Bounds from closed walks for the Hubbard model on a two-dimensional net with 14-rings and six sites per cell at n = 1

Spin-½ electrons move on an infinite two-dimensional lattice with sites A, B, C, D, E and F in each cell. Each cell's bonds, with the far end's cell offset in brackets, are of four types:
  α: A–F, C–E
  β: B–D, D–B(1,0)
  γ: C–F
  δ: D–E, B–A(1,1)
Coordination numbers are 2 for A, C, E and F, and 3 for B and D.

  H = −Σ_bonds t T_ij + Σ_sites U d_i,

with T_ij = Σ_σ (c†_iσ c_jσ + h.c.), n_i = n_i↑ + n_i↓ and d_i = n_i↑ n_i↓. Here t = 1 and U = 10. There is n = 1 electron per site, and e is the ground-state energy per site. What do closed walks prove about e and ⟨d⟩?

Bounds are rounded outwards (lower ones down, upper ones up). Gaps come from the printed bounds, as does the percentage after “at least”, which is rounded down.

The Langer–Mattis bound. The lattice is bipartite, with A, C and D on one side and B, E and F on the other, so averaging over particle–hole conjugation makes every ⟨n_iσ⟩ = ½. Then b_iσ = (2n_i,−σ − 1)c_iσ has {b, b†} = 1 and ⟨{c, b†}⟩ = 0, so c and b obey Pauli's principle as two orbitals would. Since d = (c†b + b†c)/4 + n_σ/2, H is quadratic in them apart from U/4 per site, and a level ε of the hopping matrix gives the block [[ε, 1.25], [1.25, 0]] for each spin. Filling the negative levels gives
  e ≥ 2.5 − avg √(ε² + 6.25),
where avg is the mean over that matrix's spectrum. The Fermi sea in a staggered magnetic field ±Δ has ⟨d_i⟩ = ¼ − m_i², m_i being its staggered shift of ⟨n_i↑⟩. With |U|m² ≥ 2Δm − Δ²/|U|,
  e ≤ 2.5 + Δ²/10 − avg √(ε² + Δ²).

At wave vector k the levels solve ε⁶ − (7 + 2 cos k₁)ε⁴ + (12 + 6 cos k₁)ε² − 3 − 2 cos k₁ − 2 cos(k₁ + k₂) − 2 cos(2k₁ + k₂) = 0. Let w count the walks of j steps to each site. Then Σw², averaged over the start, is M_2j = avg ε^2j.
  From A (and likewise E), by j:
    1: 1 on B(−1,−1), F. Σw² = 2.
    2: 2 on A; 1 on D(−2,−1), D(−1,−1), C. Σw² = 7.
    3: 4 on B(−1,−1); 3 on F; 1 on B(−2,−1), E(−2,−1), E(−1,−1), B(0,−1), E. Σw² = 30.
    4: 7 on A; 6 on D(−2,−1), D(−1,−1); 4 on C; 1 on D(−3,−1), C(−2,−1), C(−1,−1), A(−1,0), D(0,−1), D, A(1,0). Σw² = 144.
    5: 19 on B(−1,−1); 11 on F; 8 on B(−2,−1), B(0,−1); 7 on E(−2,−1), E(−1,−1); 5 on E; 1 on B(−3,−1), E(−3,−1), F(−2,−1), F(−1,−1), F(−1,0), E(0,−1), B, B(1,−1), B(1,0), F(1,0). Σw² = 743.
    6: 34 on D(−2,−1), D(−1,−1); 30 on A; 16 on C; 10 on D(−3,−1), D(0,−1); 9 on A(−1,0), A(1,0); 8 on C(−2,−1), C(−1,−1); 7 on D; 1 on 14 sites. Σw² = 4021.
  From B (and likewise D), by j:
    1: 1 on D(−1,0), D, A(1,1). Σw² = 3.
    2: 3 on B; 1 on B(−1,0), E(−1,0), E, B(1,0), F(1,1). Σw² = 14.
    3: 5 on D(−1,0), D; 4 on A(1,1); 1 on D(−2,0), C(−1,0), C, A(0,1), D(1,0), C(1,1), A(2,1). Σw² = 73.
    4: 14 on B; 7 on B(−1,0), B(1,0); 6 on E(−1,0), E; 5 on F(1,1); 1 on B(−2,0), E(−2,0), F(−1,0), F, F(0,1), E(1,0), E(1,1), B(2,0), F(2,1). Σw² = 400.
    5: 27 on D(−1,0), D; 19 on A(1,1); 9 on D(−2,0), D(1,0); 8 on A(0,1), A(2,1); 7 on C(−1,0), C; 6 on C(1,1); 1 on D(−3,0), C(−2,0), A(−1,0), A(−1,1), A, C(0,1), C(1,0), D(1,1), D(2,0), C(2,1), A(3,1). Σw² = 2254.
  From C (and likewise F), by j:
    1: 1 on E, F. Σw² = 2.
    2: 2 on C; 1 on A, D. Σw² = 6.
    3: 3 on E, F; 1 on B(−1,−1), B, B(1,0). Σw² = 21.
    4: 6 on C; 5 on D; 4 on A; 1 on D(−2,−1), D(−1,−1), D(−1,0), D(1,0), A(1,1), A(2,1). Σw² = 83.
    5: 11 on E; 10 on F; 7 on B, B(1,0); 6 on B(−1,−1); 1 on B(−2,−1), E(−2,−1), E(−1,−1), B(−1,0), E(−1,0), B(0,−1), E(1,0), F(1,1), B(2,0), F(2,1). Σw² = 365.
    6: 25 on D; 21 on C; 16 on A; 9 on D(−1,0), D(1,0); 8 on 4 sites; 1 on 14 sites. Σw² = 1754.
Carried on to j = 6, this gives M_2 = (2 × 2 + 2 × 3 + 2 × 2)/6 = 7/3, M_4 = (2 × 7 + 2 × 14 + 2 × 6)/6 = 9, M_6 = (2 × 30 + 2 × 73 + 2 × 21)/6 = 124/3, M_8 = (2 × 144 + 2 × 400 + 2 × 83)/6 = 209, M_10 = 3362/3 and M_12 = 6236.

In x = ε², the square root has negative even derivatives and positive odd ones. So Gauss's quadrature overestimates its mean, and Radau's, with an extra node at x = 0, underestimates it.
  One Gauss node, at M_2: e ≥ 2.5 − √(7/3 + 6.25) ≥ −0.4298.
  One Radau node, at M_4/M_2 = 27/7 with weight M_2²/M_4 = 49/81, and Δ = 4.8: 2.5 + 2.304 − (32/81) × 4.8 − (49/81)√(27/7 + 23.04) gives e ≤ −0.2296.
More nodes are zeros of the orthogonal polynomials P_(j+1) = εP_j − a_j P_(j−1), with a_j = 7/3, 32/21, 417/224, 7875/4448, 229856/156375, ≈1.3849. Numbers marked ≈ are rounded from exact fractions, which the later steps use. Each sum is of weight × square root, and its bound is certified from unrounded values.
  Gauss, to M_6: 32x² − 183x + 139 = 0 at 0.90176 and 4.81699; 0.63436 × 2.67428 + 0.36564 × 3.32671 ≈ 2.91283, so e ≥ −0.4129.
  Radau, to M_8, Δ = 4.8: 139x² − 1041x + 1553 = 0 at 2.05659 and 5.43262; 0.24147 × 4.80000 + 0.52946 × 5.00965 + 0.22907 × 5.33597 ≈ 5.03378, so e ≤ −0.2297.
  Gauss, to M_10: 1125x³ − 10079x² + 22026x − 7183 = 0 at 0.39404, 2.82089 and 5.74419; 0.40192 × 2.57760 + 0.43120 × 3.01179 + 0.16688 × 3.46326 ≈ 2.91262, so e ≥ −0.4127.
  Radau, to M_12, Δ = 4.8: 7183x³ − 74301x² + 215134x − 157005 = 0 at 1.10907, 3.34752 and 5.88742; 0.17093 × 4.80000 + 0.35446 × 4.91417 + 0.33624 × 5.13688 + 0.13837 × 5.37842 ≈ 5.03378, so e ≤ −0.2297.
Walks of 16, 24 or 32 steps give −0.4127 ≤ e ≤ −0.2297, in <0.1 s. By Radau's rule the lower formula is at most −0.4126.

Anderson's bound instead spreads one cell of H − μN over equivalent terms of an operator h on the sites B00 C00 D00 E00 F00 B10, numbered from 1, and takes its lowest level over all particle numbers. Sites are named by position, so B10 is site B of cell (1,0). The best weights, at μ = 5, round to
  h = −2 T_24 − 2(T_13 + T_36)/2 − T_25 − 2 T_34 + 20 d_4 + 1.41(d_1 + d_6)/2 + 18.59 d_3 + 20.17 d_2 − 0.17 d_5 − 10 n_4 − 0.71(n_1 + n_6)/2 − 9.29 n_3 − 10.09 n_2 + 0.09 n_5.
With 0, 1, 2, … electrons the lowest levels are about 0.00, −12.76, −23.18, −30.88, −31.70, −31.959, −31.954, −31.949, −31.70, −30.88, −23.18, −12.75, 0.00. The proved minimum gives e ≥ [−31.9586 + 5 × 6]/6 ≥ −0.3265. A separate certificate, not shown, has less rounded coefficients, and its own minimum over all particle numbers gives −0.3257.
Below, U varies, and the best bounds' gap is relative to |upper bound|.
U | Langer–Mattis | cluster | upper bound | gap
2.5 | −0.9145 | −0.9187 | −0.7585 | 21%
5 | −0.6659 | −0.6044 | −0.4402 | 37%
10 | −0.4127 | −0.3257 | −0.2297 | 42%
20 | −0.2251 | −0.1634 | −0.1162 | 41%
40 | −0.1156 | −0.0810 | −0.0582 | 39%
The cluster is better at U = 5, 10, 20 and 40. At large U the two formulas tend to −(14/3)/|U| and −(7/3)/|U|.

At U = 10, a matrix-product state of bond dimension 120 on independent strips improves the upper bound to −0.2822, so at least 28% of the gap between the two 32-step bounds lies on the upper side. Thus −0.3257 ≤ e ≤ −0.2822. The lower bound comes from the separate certificate for the cluster. Since e is concave in U with slope ⟨d⟩, the chord to U = 20 gives ⟨d⟩ ≥ (−0.1634 + 0.2822)/10 ≥ 0.011, and that to U = 5 gives ⟨d⟩ ≤ (−0.2822 + 0.6044)/5 ≤ 0.065. Uncertified, the lower formula's slope is 0.033, and the best trial state has 0.026.